A sum of squares for a cluster–Ising model on a tree of five sites

Each site has a spin ½ with Pauli matrices X, Y, Z, and a string is a product of these. Enclose the lowest eigenvalue E₀ of
  (a) H = −3X₁Z₂ − 3Z₁X₂Z₃Z₄ − 3Z₂X₃ − 3Z₂X₄Z₅ − 3Z₄X₅ − 2Z₁Z₂ − 2Z₂Z₃ − 2Z₂Z₄ − 2Z₄Z₅
  (b) H = −X₁Z₂ − Z₁X₂Z₃Z₄ − Z₂X₃ − Z₂X₄Z₅ − Z₄X₅ − Y₁Y₂ − Y₂Y₃ − Y₂Y₄ − Y₄Y₅

Bounds are rounded outwards (lower ones down, upper ones up). Unless stated otherwise, percentages come from the rounded numbers as printed.

(a) Giving each term its own lowest eigenvalue, E₀ ≥ −23. The aim is to write the energy as a constant plus squares A†A, whose means cannot be negative. H is unchanged by the site permutation (1 3). Average the ground state over the group that this generates, and write ≃ between operators that then have equal means. Then H ≃ −6X₁Z₂ − 3Z₁X₂Z₃Z₄ − 3Z₂X₄Z₅ − 3Z₄X₅ − 4Z₁Z₂ − 2Z₂Z₄ − 2Z₄Z₅. In A†A, two strings with real coefficients leave a cross term only if they commute, and a relative factor i reverses that. Take
  A₁ = 6 − 3Z₂Z₄ − 2Z₂Y₄Y₅ − 3Z₁Y₂Y₃Z₄
    A₁² = 58 − 36Z₂Z₄ − 24Z₂Y₄Y₅ − 36Z₁Y₂Y₃Z₄ + 12Z₁X₂Y₃X₄Y₅ ≃ 58 − 36Z₂Z₄ − 24Z₂Y₄Y₅ − 36Y₁Y₂Z₃Z₄ + 12Y₁X₂Z₃X₄Y₅
  A₂ = 6Z₄ − 2Z₅ − 3X₅ − 3iZ₂Y₄Z₅
    A₂†A₂ = 58 − 24Z₄Z₅ − 36Z₄X₅ − 36Z₂X₄Z₅ + 18Z₂Y₄Y₅
  A₃ = 3Z₂ − 9iZ₁Y₂Z₃Z₄ − 6iZ₁X₂Y₃Z₄ − 4Z₁X₂Z₄
    A₃†A₃ = 142 − 54Z₁X₂Z₃Z₄ + 36Z₁Y₂Y₃Z₄ − 108Z₂X₃ − 72Z₂Z₃ ≃ 142 − 54Z₁X₂Z₃Z₄ + 36Y₁Y₂Z₃Z₄ − 108X₁Z₂ − 72Z₁Z₂
Let W = 2A₁² + 3A₂†A₂ + 2A₃†A₃, and compare it with the energy term by term:
operator | coefficient in W | in 36H
X₁Z₂ | 2·(−108) = −216 | −216
Z₁X₂Z₃Z₄ | 2·(−54) = −108 | −108
Z₂X₄Z₅ | 3·(−36) = −108 | −108
Z₄X₅ | 3·(−36) = −108 | −108
Z₁Z₂ | 2·(−72) = −144 | −144
Z₂Z₄ | 2·(−36) = −72 | −72
Z₄Z₅ | 3·(−24) = −72 | −72
Z₂Y₄Y₅ | 2·(−24) + 3·18 = 6 | 0
Y₁Y₂Z₃Z₄ | 2·(−36) + 2·36 = 0 | 0
Y₁X₂Z₃X₄Y₅ | 2·12 = 24 | 0
1 | 2·58 + 3·58 + 2·142 = 574 | 0
So 36H ≃ W − 574 − 6Z₂Y₄Y₅ − 24Y₁X₂Z₃X₄Y₅. As ⟨W⟩ ≥ 0 and no string's mean exceeds 1 in size, E₀ ≥ (−574 − 6 − 24)/36 = −151/9 ≥ −16.7778.

For an upper bound, start from the state with X₁Z₂ = Z₂X₃ = Z₁X₂Z₃Z₄ = Z₄X₅ = Z₂X₄Z₅ = 1. With c = cos θ and s = sin θ, U = exp(iθG/2) has U†PU = cP + i·sPG if P anticommutes with G. Apply U in turn for
  G = Y₁, c₁ = 24/25, s₁ = 7/25
  G = Y₃, c₂ = 24/25, s₂ = 7/25
  G = Y₄Z₅, c₃ = 24/25, s₃ = 7/25
  G = Y₅, c₄ = 24/25, s₄ = 7/25
Only products of the fixed strings have nonzero means in the starting state, so ⟨X₁Z₂⟩ = c₁ = 24/25, ⟨Z₁X₂Z₃Z₄⟩ = c₁c₂c₃ = 13824/15625, ⟨Z₂X₃⟩ = c₂ = 24/25, ⟨Z₂X₄Z₅⟩ = c₃c₄ = 576/625, ⟨Z₄X₅⟩ = c₄ = 24/25, ⟨Z₁Z₂⟩ = s₁ = 7/25, ⟨Z₂Z₃⟩ = s₂ = 7/25, ⟨Z₂Z₄⟩ = s₃ = 7/25, ⟨Z₄Z₅⟩ = s₄ = 7/25. This gives ⟨H⟩ = −3·(24/25) − 3·(13824/15625) − 3·(24/25) − 3·(576/625) − 3·(24/25) − 2·(7/25) − 2·(7/25) − 2·(7/25) − 2·(7/25) ≤ −16.2990.

Hence −16.7778 ≤ E₀ ≤ −16.2990, a gap of 2.9% of the trial energy's depth below the spectrum's mean (at 0). Numerically (uncertified) E₀ ≈ −16.3675, so the lower bound has 86% of the slack. Of the unrounded lower bound's slack in the ground state, in shares rounded to add up, the squares in turn hold 32%, 21%, 33%, and the leftover terms 14%.

(b) Term by term, E₀ ≥ −9. Average as before. Then H ≃ −2X₁Z₂ − Z₁X₂Z₃Z₄ − Z₂X₄Z₅ − Z₄X₅ − 2Y₁Y₂ − Y₂Y₄ − Y₄Y₅. Take
  A₁ = 3 − 2Z₁X₂Z₃Z₄ − 2Y₄Y₅
    A₁² = 17 − 12Z₁X₂Z₃Z₄ − 12Y₄Y₅
  A₂ = 2 − 6Y₂Y₄ + 5iY₂X₄X₅ + Y₁Y₃
    A₂†A₂ = 66 − 24Y₂Y₄ + 4Y₁Y₃ − 60Z₄X₅ − 12Y₁Y₂Y₃Y₄
  A₃ = 6Y₁Y₂ − 2Y₂Y₃ − 5iY₁X₂X₃ − 2Z₁X₂ − X₁X₃ − 3Y₁Y₄
    A₃†A₃ = 79 − 24Y₁Y₃ − 60Z₂X₃ − 24X₁Z₂ − 36Y₂Y₄ + 12Y₁Y₂Y₃Y₄ + 20X₁X₃ − 10Z₁X₂ ≃ 79 − 24Y₁Y₃ − 84X₁Z₂ − 36Y₂Y₄ + 12Y₁Y₂Y₃Y₄ + 20X₁X₃ − 10Z₁X₂
  A₄ = 8 − 2X₁Z₂ − 3Z₂X₄Z₅ − 2Y₁Y₂ − 4Y₂Y₃ − X₁X₃
    A₄² = 98 − 32X₁Z₂ − 48Z₂X₄Z₅ − 32Y₁Y₂ − 64Y₂Y₃ − 16X₁X₃ + 12X₁X₄Z₅ + 8Z₁X₂ + 4Z₂X₃ + 6X₁Z₂X₃X₄Z₅ + 16Y₁Y₃ ≃ 98 − 28X₁Z₂ − 48Z₂X₄Z₅ − 96Y₁Y₂ − 16X₁X₃ + 12X₁X₄Z₅ + 8Z₁X₂ + 6X₁Z₂X₃X₄Z₅ + 16Y₁Y₃
Let W = 20A₁² + 4A₂†A₂ + 4A₃†A₃ + 5A₄²:
operator | in W | in 240H
X₁Z₂ | 4·(−84) + 5·(−28) = −476 | −480
Z₁X₂Z₃Z₄ | 20·(−12) = −240 | −240
Z₂X₄Z₅ | 5·(−48) = −240 | −240
Z₄X₅ | 4·(−60) = −240 | −240
Y₁Y₂ | 5·(−96) = −480 | −480
Y₂Y₄ | 4·(−24) + 4·(−36) = −240 | −240
Y₄Y₅ | 20·(−12) = −240 | −240
Y₁Y₃ | 4·4 + 4·(−24) + 5·16 = 0 | 0
Y₁Y₂Y₃Y₄ | 4·(−12) + 4·12 = 0 | 0
X₁X₃ | 4·20 + 5·(−16) = 0 | 0
Z₁X₂ | 4·(−10) + 5·8 = 0 | 0
X₁X₄Z₅ | 5·12 = 60 | 0
X₁Z₂X₃X₄Z₅ | 5·6 = 30 | 0
1 | 20·17 + 4·66 + 4·79 + 5·98 = 1410 | 0
So 240H ≃ W − 1410 − 4X₁Z₂ − 60X₁X₄Z₅ − 30X₁Z₂X₃X₄Z₅. Thus E₀ ≥ (−1410 − 4 − 60 − 30)/240 = −94/15 ≥ −6.2667.

For an upper bound, start from the state with X₁Z₂ = Z₂X₃ = Z₁X₂Z₃Z₄ = Z₄X₅ = Z₂X₄Z₅ = 1. Apply U in turn for
  G = Z₁X₂Z₃X₄Y₅, c₁ = 21/29, s₁ = 20/29
  G = Y₁X₂X₃, c₂ = 15/17, s₂ = 8/17
  G = X₁X₂Y₃, c₃ = 15/17, s₃ = 8/17
  G = Y₂X₄X₅, c₄ = 12/13, s₄ = 5/13
Then ⟨X₁Z₂⟩ = c₃c₄ = 180/221, ⟨Z₁X₂Z₃Z₄⟩ = c₁ = 21/29, ⟨Z₂X₃⟩ = c₂c₄ = 180/221, ⟨Z₂X₄Z₅⟩ = c₂c₃ = 225/289, ⟨Z₄X₅⟩ = c₄ = 12/13, ⟨Y₁Y₂⟩ = s₂ = 8/17, ⟨Y₂Y₃⟩ = s₃ = 8/17, ⟨Y₂Y₄⟩ = s₄ = 5/13, ⟨Y₄Y₅⟩ = s₁ = 20/29. This gives ⟨H⟩ = −180/221 − 21/29 − 180/221 − 225/289 − 12/13 − 8/17 − 8/17 − 5/13 − 20/29 ≤ −6.0701.

Hence −6.2667 ≤ E₀ ≤ −6.0701, a gap of 3.2% of the trial energy's depth below the spectrum's mean (at 0). Numerically E₀ ≈ −6.1058, so the lower bound has 82% of the slack. The squares hold 2%, 4%, 43%, 18%, and the leftover terms 33%.